Two-sided bounds on the detachment energies of GaH₂⁻

GaH₂⁻ lies in the yz plane, with z pointing from Ga along the bisector of its two equal bonds. It has Ga–H = 1.73 Å and ∠HGaH = 92°. Ĥ is the Coulomb Hamiltonian of 6 electrons (28 more are frozen) in 6 orbitals: 8a₁² 4b₂² 9a₁² of Hartree–Fock (RHF) in aug-cc-pVDZ, and the 3 virtual combinations closest to the STO-3G space. Its rounded integrals define a finite-basis problem, not the continuum one. Energies are in eV, with totals counted from E(RHF) = −1924.331 Eh. The Fock levels are 8a₁ −9.02 (59% on Ga), 4b₂ −4.58 (68% on H), 9a₁ −1.43 (82% on Ga), 4b₁ 9.42 (100% on Ga), 5b₂ 15.30 (69% on Ga) and 10a₁ 17.95 (59% on Ga). Percentages are uncertified weights of orbitals on sets of like atoms and, below, of vectors in excitations i → a of the RHF determinant (only the largest are listed).

ψ is the lowest of 56 ¹A₁ states (in C₂v). Bound the vertical detachment energies I₁ ≤ I₂ ≤ …, counted within each symmetry, to ²A₁ and ²B₂ states of GaH₂ in the same orbitals, with trial spaces of up to n + 1 holes and n particles (1h, 2h1p, …) and sharp floors under higher levels. Bounds are rounded outwards. Widths are taken from the printed bounds; other table entries, intermediate steps and diagnostics use unrounded values.

As exceptions, the intervals for I + ε and comparisons between bounds come from the printed numbers. In the tables, the Ritz value θ₁ is an upper bound, and so is rounded up.

A converged Temple bound fixes ψ's energy at −0.8577. Counted from there, Ritz values θ_j are upper bounds on I_j. Let W be the Gram matrix of their residuals, with W₁₁ = σ₁². Let β_m be level m + 1, rounded down after an untimed diagonalization and proved by a Cholesky factorization, so that I_(m+1) ≥ β_m. If θ_m < β_m, the eigenvalues of the m×m matrix θ_j δ_jk − W_jk/√((β_m − θ_j)(β_m − θ_k)) are lower bounds on I₁ to I_m (Lehmann; Temple for m = 1).

²A₁ has 59 states, beginning with 95% 9a₁ hole, 75% 8a₁ hole, 36% 9a₁² → 10a₁ and 70% 4b₂ 9a₁ → 5b₂, and β₁ = 7.80, β₂ = 11.94 and β₃ = 13.58. The bare 9a₁ hole has θ = 1.428 + 0.858, and 27% of its variance is from 2h1p terms; its largest part is 15% 8a₁ 4b₂ 9a₁ → 5b₂ 10a₁. At 2h1p, θ₁ = 1.952, θ₂ = 8.451, W₁₁ = 17.21, W₂₂ = 13.32 and |W₁₂| = 0.3514. Temple gives I₁ ≥ 1.952 − 17.21/(7.80 − 1.952) ≈ −1.00. For m = 2 the diagonal is 1.952 − 17.21/9.988 = 0.23 and 8.451 − 13.32/3.489 = 4.63, and the coupling 0.3514/√(9.988×3.489) = 0.0595, so I₁ ≥ 0.22 and I₂ ≥ 4.63.
space | size | ms | θ₁ | σ₁ | I₁ ≥ (m = 1) | I₁ ≥ (m = 2) | I₁ ≥ (m = 3) | I₂ without β₁
1h | 2 | 0.6 | 2.29 | 4.72 | −1.76 | −1.22 | – | [0.16, 9.88]
2h1p | 11 | 0.7 | 1.96 | 4.15 | −1.00 | 0.22 | −12.43 | [4.63, 8.46]
3h2p | 32 | 0.9 | 1.327 | 0.970 | 1.180 | 1.236 | 1.247 | [7.07, 7.93]
4h3p | 50 | 1 | 1.312 | 0.629 | 1.250 | 1.274 | 1.279 | [7.744, 7.818]
5h4p | 58 | 1 | 1.3037 | 0.0804 | 1.3026 | 1.3030 | 1.3031 | [7.8010, 7.8074]
At 4h3p, m = 3 is 1.9 times as tight as Temple.

²B₂ has 56 states, beginning with 90% 4b₂ hole, 73% 9a₁² → 5b₂, 86% 4b₂ 9a₁² → 4b₁² and 51% 4b₂ 9a₁ → 10a₁, and β₁ = 10.47, β₂ = 12.42 and β₃ = 14.81. The bare 4b₂ hole has θ = 4.576 + 0.858, and 47% of its variance is from 2h1p terms; its largest part is 19% 8a₁ 4b₂ → 10a₁. At 2h1p, Temple gives I₁ ≥ 4.615 − 3.841²/(10.47 − 4.615) ≈ 2.09.
space | size | ms | θ₁ | σ₁ | I₁ ≥ (m = 1) | I₁ ≥ (m = 2) | I₁ ≥ (m = 3)
1h | 1 | 0.4 | 5.44 | 5.05 | 0.37 | – | –
2h1p | 10 | 0.6 | 4.62 | 3.84 | 2.09 | −5.65 | –
3h2p | 30 | 0.8 | 4.02 | 1.39 | 3.71 | 3.68 | 3.26
4h3p | 48 | 1 | 3.966 | 0.671 | 3.895 | 3.911 | 3.915
5h4p | 55 | 1 | 3.9550 | 0.151 | 3.9514 | 3.9522 | 3.9528
At 5h4p, m = 3 is 1.6 times as tight as Temple. At 2h1p, m = 2 is 4.1 times looser than Temple.

The best bounds, including those from β, compare with Koopmans' theorem (ε is the Fock level, as rounded) as follows, for the distinct tabulated levels enclosed to within 2 eV:
state | largest part | I | width/I | Koopmans' −ε | I + ε
1 ²A₁ | 95% 9a₁ hole | [1.3031, 1.3037] | 0.046% | 1.43 | [−0.1269, −0.1263]
1 ²B₂ | 90% 4b₂ hole | [3.9528, 3.9550] | 0.056% | 4.58 | [−0.6272, −0.6250]
2 ²A₁ | 75% 8a₁ hole | [7.8010, 7.8074] | 0.082% | 9.02 | [−1.2190, −1.2126]